Symmetry sectors of spinless fermions on a graph of five sites and eight bonds

The bonds ⟨ij⟩ are 1–2, 1–3, 2–3, 2–4, 2–5, 3–4, 3–5, 4–5. N fermions have H = Σ [V nᵢnⱼ − t(cᵢ†cⱼ + cⱼ†cᵢ)]. Enclose the lowest eigenvalue E₀, and find its symmetry, for
  (a) N = 3; t = −2; V = 2 on 1–2, 1–3 and 1 elsewhere
  (b) N = 3; t = −1 on 2–3, 4–5 and 1 elsewhere; V = −4
  (c) N = 3; t = 2; V = −1
  (d) N = 3; t = 2; V = 1

Bounds are rounded outwards (lower ones down, upper ones up).

(a) Label each site by its occupation, and order the creation operators by site. A symmetry relabels them, and reordering gives a sign. Split the 10 states by their signs under the site swap (2 3)(4 5) and the site swap (2 3). In a sector, the amplitudes of a few configurations fix the rest, and each row below gives Hψ at one of them.

Sector (+ +), on 11010: one level, 7.

Sector (+ −), on 11010, 01110, 01011: [[−1, −2, 0], [−4, 1, −4], [0, −4, 1]]. Its characteristic polynomial is x³ − x² − 25x − 7. At x = −4.37 − u, it is −(u³ + 14.11u² + 41.0307u + 0.300…), which has no zero for u ≥ 0, and at x = −4.36 it has the other sign, about 0.11. So the lowest root lies between −4.37 and −4.36.

Sector (− +), on 11010, 10011, 01011: [[3, −2, 0], [−8, 1, 4], [0, 2, 5]]. Its polynomial is x³ − 9x² − x + 89. At x = −2.8 − u, it is −(u³ + 17.4u² + 72.92u + 0.712), and at x = −2.7 it is 6.407. So the lowest root lies between −2.8 and −2.7.

Sector (− −), on 11100, 11010, 01110: [[5, 8, 0], [2, 3, −2], [0, −4, 5]]. Each diagonal entry, less the sizes of the rest of its row, gives the start of a Gershgorin disc: −3, −1, 1. So no level is below −3.

So −4.37 ≤ E₀ ≤ −4.36, in sector (+ −). Every level of the other sectors is at least 1.36 higher. A bound from the fully symmetric sector alone would have been false.

(b) Split the 10 states by their signs under the site swap (2 3)(4 5) and the site swap (2 3).

Sector (+ +), on 11010: one level, −6.

Sector (+ −), on 11010, 01110, 01011: [[−10, 1, 0], [2, −13, 2], [0, 2, −13]]. Its polynomial is x³ + 36x² + 423x + 1624. At x = −15.21 − u, it is −(u³ + 9.63u² + 21.9123u + 0.186…), and at x = −15.2 it is 0.032. So the lowest root lies between −15.21 and −15.2.

Sector (− +), on 11010, 10011, 01011: [[−8, 1, 0], [4, −4, −2], [0, −1, −11]]. Gershgorin's discs start at −9, −10, −12. So no level is below −12.

Sector (− −), on 11100, 11010, 01110: [[−12, −4, 0], [−1, −8, 1], [0, 2, −11]]. Its polynomial is x³ + 31x² + 310x + 988 = (x + 13)(x² + 18x + 76). The factor x² + 18x + 76 first vanishes at −9 − √5 ≈ −11.24. The lowest root is −13.

So −15.21 ≤ E₀ ≤ −15.2, in sector (+ −). Every level of the other sectors is at least 2.20 higher. A bound from the fully symmetric sector alone would have been false.

(c) Split the 10 states by their signs under the site swap (2 3)(4 5) and the site swap (2 3).

Sector (+ +), on 11010: one level, −6.

Sector (+ −), on 11010, 01110, 01011: [[2, 2, 0], [4, −1, 4], [0, 4, −1]]. Its polynomial is x³ − 27x + 22. At x = −5.6 − u, it is −(u³ + 16.8u² + 67.08u + 2.416), and at x = −5.5 it is 4.125. So the lowest root lies between −5.6 and −5.5.

Sector (− +), on 11010, 10011, 01011: [[−2, 2, 0], [8, −1, −4], [0, −2, −5]]. Its polynomial is x³ + 8x² − 7x − 86. At x = −7.37 − u, it is −(u³ + 14.11u² + 38.0307u + 0.190…), and at x = −7.36 it is about 0.19. So the lowest root lies between −7.37 and −7.36.

Sector (− −), on 11100, 11010, 01110: [[−3, −8, 0], [−2, −2, 2], [0, 4, −5]]. Its polynomial is x³ + 10x² + 7x − 74. At x = −7.95 − u, it is −(u³ + 13.85u² + 37.6075u + 0.0848…), and at x = −7.94 it is about 0.29. So the lowest root lies between −7.95 and −7.94.

So −7.95 ≤ E₀ ≤ −7.94, in sector (− −). Every level of the other sectors is at least 0.57 higher. A bound from the fully symmetric sector alone would have been false.

(d) Split the 10 states by their signs under the site swap (2 3)(4 5) and the site swap (2 3).

Sector (+ +), on 11010: one level, −2.

Sector (+ −), on 11010, 01110, 01011: [[6, 2, 0], [4, 5, 4], [0, 4, 5]]. Gershgorin's discs start at 4, −3, 1. So no level is below −3.

Sector (− +), on 11010, 10011, 01011: [[2, 2, 0], [8, 1, −4], [0, −2, 1]]. Its polynomial is x³ − 4x² − 19x + 30. At x = −3.6 − u, it is −(u³ + 14.8u² + 48.68u + 0.096), and at x = −3.59 it is about 0.39. So the lowest root lies between −3.6 and −3.59.

Sector (− −), on 11100, 11010, 01110: [[3, −8, 0], [−2, 2, 2], [0, 4, 1]]. Its polynomial is x³ − 6x² − 13x + 34. At x = −2.84 − u, it is −(u³ + 14.52u² + 45.2768u + 0.379…), and at x = −2.83 it is about 0.071. So the lowest root lies between −2.84 and −2.83.

So −3.6 ≤ E₀ ≤ −3.59, in sector (− +). Every level of the other sectors is at least 0.59 higher. A bound from the fully symmetric sector alone would have been false.